Random springs in a harmonic tetragonal lattice: the zero-point energy

Atoms of mass 1 on the infinite tetragonal lattice (square layers directly above one another) have one displacement x each. A site has 4 in-plane bonds and 2 interlayer bonds. A bond costs ½K(x_i − x_j)², with K = 4 (in-plane) and 1 (interlayer). Independently, with probability 1/3, each in-plane bond has its stiffness multiplied by 9.
Bound the quantum ground-state energy per atom, e, with ħ = 1.

Bounds and ranges, including those in percent, are rounded outwards (lower ends down, upper ends up). Gaps and other percentages come from the printed bounds.

Let ξ = 1 or 9 be the factor on an in-plane bond's stiffness, so that ξ_k = ⟨ξᵏ⟩ = 11/3, 83/3, 731/3, 6563/3. With D the force-constant matrix in mass-weighted coordinates, e = ½ tr √D per atom. This is 2.0542 to 2.0544 if every ξ = 1, and 5.7990 to 5.7998 if every ξ = 9. It is jointly concave in the ξ's and, as a trace norm, jointly convex in their square roots. By Jensen's inequality, the uniform crystal with ξ = 11/3 gives e ≤ 3.747, and that with ξ = 25/9 = ⟨√ξ⟩² gives e ≥ 3.281. Raising one ξ lowers D^(−1/2), and with it the slope of e in any other, so e is also concave in the probability. Two pure domains thus give e ≥ 2/3 × 2.0542 + 1/3 × 5.7990 ≥ 3.302.

At most μ₀ = 1 mode per atom can have ω > 0. The moments μ_k = tr Dᵏ per atom are sums over closed walks on the springs. Staying on one has the weight K(1/m_i + 1/m_j), and stepping to another at the same atom ±K/m. Using one in-plane bond j times brings a factor ξ_j:
μ₁ = 2 + 16ξ₁ = 182/3
μ₂ = 6 + 64ξ₁ + 128ξ₂ + 192ξ₁² = 19090/3
μ₃ = 20 + 288ξ₁ + 768ξ₂ + 1152ξ₁² + 1024ξ₃ + 4608ξ₁ξ₂ + 1536ξ₁³ = 7474516/9
μ₄ = 70 + 1280ξ₁ + 4096ξ₂ + 7424ξ₁² + 8192ξ₃ + 36864ξ₁ξ₂ + 12288ξ₁³ + 8192ξ₄ + 49152ξ₁ξ₃ + 27648ξ₂² + 79872ξ₁²ξ₂ + 8192ξ₁⁴ = 9780630566/81

Now 2e sums ω over the modes, and μ_k sums ω²ᵏ. By Hölder's inequality, e ≤ ½√(μ₀μ₁) ≤ 3.8945 and e ≥ ½√(μ₁³/μ₂) ≥ 2.9617. Polynomials that are nonnegative for ω ≥ 0 and have no odd power beyond ω, summed over the modes, do better:
(ω − 5)²(ω − 12)²(ω² + 34ω + 349) = ω⁶ − 398ω⁴ + 76981ω² − 589560ω + 1256400 ≥ 0, so 1179120e ≤ 1256400μ₀ + 76981μ₁ − 398μ₂ + μ₃, or e ≤ 3.5828.
ω(ω − 7)²(ω − 12)²(445ω³ + 16910ω² + 228349ω + 1152312) = 445ω⁸ − 178826ω⁶ + 26171965ω⁴ − 2066949360ω² + 8130713472ω ≥ 0, so 16261426944e ≥ 2066949360μ₁ − 26171965μ₂ + 178826μ₃ − 445μ₄, or e ≥ 3.2983.

Such polynomials with n double roots need the moments up to μ_2n, and the best roots are Gauss nodes. The moments are exact, from an expansion in the fluctuations of ξ with the listed number of terms.
n | μ_2n/μ_(2n−1) | terms | e ≥ | e ≤ | gap/upper bound | seconds from n − 1 to n
2 | 145 | 155 | 3.305 | 3.582 | 7.7% | 0.003
3 | 164 | 1425 | 3.430 | 3.538 | 3.1% | 0.008
4 | 175 | 12564 | 3.475 | 3.526 | 1.4% | 0.05
5 | 184 | 108530 | 3.4938 | 3.5214 | 0.78% | 0.5
6 | 190 | 926140 | 3.5027 | 3.5192 | 0.47% | 6
In all, 3.5027 ≤ e ≤ 3.5192.

The random mixture lies 6.0% to 6.6% above two pure domains. At other probabilities, with n = 5:
probability | μ₁ | μ₂ | e ≥ | e ≤ | excess over domains
0.1 | 30.8 | 1895.28 | 2.4949 | 2.5187 | 2.7% to 3.8%
0.25 | 50 | 4614 | 3.1475 | 3.1759 | 5.2% to 6.3%
0.5 | 82 | 10374 | 4.1457 | 4.1698 | 5.5% to 6.2%
0.75 | 114 | 17670 | 5.0225 | 5.0396 | 3.2% to 3.7%
0.9 | 133.2 | 22784.88 | 5.4945 | 5.5084 | 1.2% to 1.6%